Local energies for hard-core bosons on a graph of seven sites and ten bonds

The bonds ⟨ij⟩ are 1–2, 1–3, 2–3, 2–4, 2–5, 3–6, 3–7, 4–7, 5–7, 6–7. N bosons, at most one to a site, have H = Σ [V nᵢnⱼ − t(bᵢ†bⱼ + bⱼ†bᵢ)]. Enclose the lowest eigenvalue E₀ for
  (a) N = 2; t = 2 on 2–3, 3–7, 3 on 1–2, 1–3, 3–6, 6–7 and 1 elsewhere; V = 8 on 1–2, 6–7, 4 on 2–3, 3–7 and 1 elsewhere
  (b) N = 2; t = 2 on 2–4, 2–5, 4–7, 5–7 and 1 elsewhere; V = 2 on 1–2, 6–7, 1 on 1–3, 3–6 and 6 elsewhere
  (c) N = 2; t = 1; V = 8

Bounds are rounded outwards (lower ones down, upper ones up). Percentages come from the rounded numbers as printed.

(a) No off-diagonal element is positive, so by Perron–Frobenius some ground state is nonnegative and has every symmetry. Up to the site permutations (4 5) and (1 6)(2 7), the amplitudes (with their weights) are ψ₁ on 1100000 (2), ψ₂ on 1010000 (2), ψ₃ on 1001000 (4), ψ₄ on 1000010 (1), ψ₅ on 1000001 (2), ψ₆ on 0110000 (2), ψ₇ on 0101000 (4), ψ₈ on 0100001 (1), ψ₉ on 0011000 (2), ψ₁₀ on 0001100 (1). The weight w counts the configurations that share an amplitude. H is symmetric for the squared norm Σ wψ², and ⟨H⟩ = Σ wψ(Hψ)/Σ wψ². On the amplitudes, H acts as
  (Hψ)₁ = 8ψ₁ − 2ψ₂ − 2ψ₃ − 3ψ₆
  (Hψ)₂ = −2ψ₁ + ψ₂ − 3ψ₄ − 2ψ₅ − 3ψ₆
  (Hψ)₃ = −ψ₁ − ψ₅ − 3ψ₇ − 3ψ₉
  (Hψ)₄ = −6ψ₂ − 6ψ₅
  (Hψ)₅ = −2ψ₂ − 2ψ₃ − 3ψ₄ − 3ψ₆ − 3ψ₈
  (Hψ)₆ = −3ψ₁ − 3ψ₂ − 3ψ₅ + 4ψ₆ − 2ψ₈ − 2ψ₉
  (Hψ)₇ = −3ψ₃ + ψ₇ − ψ₈ − 2ψ₉ − ψ₁₀
  (Hψ)₈ = −6ψ₅ − 4ψ₆ − 4ψ₇
  (Hψ)₉ = −6ψ₃ − 2ψ₆ − 4ψ₇
  (Hψ)₁₀ = −4ψ₇
The row sums are 1, −9, −8, −12, −13, −9, −6, −14, −12, −4, so E₀ ≥ −14 (Gershgorin).

For any positive ψ, the lowest level is a weighted average of the entry-by-entry ratios Hψ/ψ, as the overlap of ψ with that nonnegative ground state shows. So the least ratio is a lower bound (Barta), while ⟨H⟩ is an upper bound. ψ = (2, 4, 3, 6, 6, 4, 3, 6, 4, 2) gives Hψ = (−10, −42, −29, −60, −62, −40, −22, −64, −38, −12), with ratios of about −5, −10.5, −9.67, −10, −10.33, −10, −7.33, −10.67, −9.5, −6. The least gives E₀ ≥ −32/3 ≥ −10.6667, and ⟨H⟩ = (−40 − 336 − 348 − 360 − 744 − 320 − 264 − 384 − 304 − 24)/(8 + 32 + 36 + 36 + 72 + 32 + 36 + 36 + 32 + 4) = −781/81 ≤ −9.6419.

ψ = (5, 13, 7, 19, 19, 12, 6, 19, 9, 3) gives Hψ = (−36, −128, −69, −192, −190, −119, −55, −186, −90, −24), with ratios of about −7.2, −9.85, −9.86, −10.11, −10, −9.92, −9.17, −9.79, −10, −8. The least gives E₀ ≥ −192/19 ≥ −10.1053, and ⟨H⟩ = (−360 − 3328 − 1932 − 3648 − 7220 − 2856 − 1320 − 3534 − 1620 − 72)/(50 + 338 + 196 + 361 + 722 + 288 + 144 + 361 + 162 + 9) = −8630/877 ≤ −9.8403.

Hence −10.1053 ≤ E₀ ≤ −9.8403, a gap of 2.7% of the trial energy's depth below the best unsymmetrized configuration (at 0). Numerically (uncertified) E₀ ≈ −9.8559, so the lower bound has 94% of the slack.

(b) Now
  (Hψ)₁ = 2ψ₁ − ψ₂ − 4ψ₃ − ψ₆
  (Hψ)₂ = −ψ₁ + ψ₂ − ψ₄ − ψ₅ − ψ₆
  (Hψ)₃ = −2ψ₁ − 2ψ₅ − ψ₇ − ψ₉
  (Hψ)₄ = −2ψ₂ − 2ψ₅
  (Hψ)₅ = −ψ₂ − 4ψ₃ − ψ₄ − ψ₆ − ψ₈
  (Hψ)₆ = −ψ₁ − ψ₂ − ψ₅ + 6ψ₆ − ψ₈ − 4ψ₉
  (Hψ)₇ = −ψ₃ + 6ψ₇ − 2ψ₈ − ψ₉ − 2ψ₁₀
  (Hψ)₈ = −2ψ₅ − 2ψ₆ − 8ψ₇
  (Hψ)₉ = −2ψ₃ − 4ψ₆ − 2ψ₇
  (Hψ)₁₀ = −8ψ₇
The row sums are −4, −3, −6, −4, −8, −2, 0, −12, −8, −8, so E₀ ≥ −12.

ψ = (3, 2, 4, 3, 5, 3, 2, 5, 4, 3) gives Hψ = (−15, −12, −22, −14, −29, −13, −12, −32, −24, −16), with ratios of about −5, −6, −5.5, −4.67, −5.8, −4.33, −6, −6.4, −6, −5.33. The least gives E₀ ≥ −32/5 = −6.4, and ⟨H⟩ = (−90 − 48 − 352 − 42 − 290 − 78 − 96 − 160 − 192 − 48)/(18 + 8 + 64 + 9 + 50 + 18 + 16 + 25 + 32 + 9) = −1396/249 ≤ −5.6064.

ψ = (9, 7, 12, 8, 16, 9, 7, 19, 13, 10) gives Hψ = (−46, −35, −70, −46, −91, −49, −41, −106, −74, −56), with ratios of about −5.11, −5, −5.83, −5.75, −5.69, −5.44, −5.86, −5.58, −5.69, −5.6. The least gives E₀ ≥ −41/7 ≥ −5.8572, and ⟨H⟩ = (−828 − 490 − 3360 − 368 − 2912 − 882 − 1148 − 2014 − 1924 − 560)/(162 + 98 + 576 + 64 + 512 + 162 + 196 + 361 + 338 + 100) ≤ −5.6387.

Hence −5.8572 ≤ E₀ ≤ −5.6387, a gap of 3.9% of the trial energy's depth below the best unsymmetrized configuration (at 0). Numerically E₀ ≈ −5.6457, so the lower bound has 97% of the slack.

(c) Now
  (Hψ)₁ = 8ψ₁ − ψ₂ − 2ψ₃ − ψ₆
  (Hψ)₂ = −ψ₁ + 8ψ₂ − ψ₄ − ψ₅ − ψ₆
  (Hψ)₃ = −ψ₁ − ψ₅ − ψ₇ − ψ₉
  (Hψ)₄ = −2ψ₂ − 2ψ₅
  (Hψ)₅ = −ψ₂ − 2ψ₃ − ψ₄ − ψ₆ − ψ₈
  (Hψ)₆ = −ψ₁ − ψ₂ − ψ₅ + 8ψ₆ − ψ₈ − 2ψ₉
  (Hψ)₇ = −ψ₃ + 8ψ₇ − ψ₈ − ψ₉ − ψ₁₀
  (Hψ)₈ = −2ψ₅ − 2ψ₆ − 4ψ₇
  (Hψ)₉ = −2ψ₃ − 2ψ₆ − 2ψ₇
  (Hψ)₁₀ = −4ψ₇
The row sums are 4, 4, −4, −4, −6, 2, 4, −8, −6, −4, so E₀ ≥ −8.

ψ = (1, 1, 2, 2, 3, 1, 1, 3, 2, 1) gives Hψ = (2, 1, −7, −8, −11, −4, 0, −12, −8, −4), with ratios of about 2, 1, −3.5, −4, −3.67, −4, 0, −4, −4, −4. The least gives E₀ ≥ −4, and ⟨H⟩ = (4 + 2 − 56 − 16 − 66 − 8 − 36 − 32 − 4)/(2 + 2 + 16 + 4 + 18 + 2 + 4 + 9 + 8 + 1) = −106/33 ≤ −3.2121.

ψ = (3, 4, 11, 13, 18, 6, 4, 18, 12, 5) gives Hψ = (−8, −8, −37, −44, −63, −19, −14, −64, −42, −16), with ratios of about −2.67, −2, −3.36, −3.38, −3.5, −3.17, −3.5, −3.56, −3.5, −3.2. The least gives E₀ ≥ −32/9 ≥ −3.5556, and ⟨H⟩ = (−48 − 64 − 1628 − 572 − 2268 − 228 − 224 − 1152 − 1008 − 80)/(18 + 32 + 484 + 169 + 648 + 72 + 64 + 324 + 288 + 25) = −202/59 ≤ −3.4237.

Hence −3.5556 ≤ E₀ ≤ −3.4237, a gap of 3.9% of the trial energy's depth below the best unsymmetrized configuration (at 0). Numerically E₀ ≈ −3.4292, so the lower bound has 96% of the slack.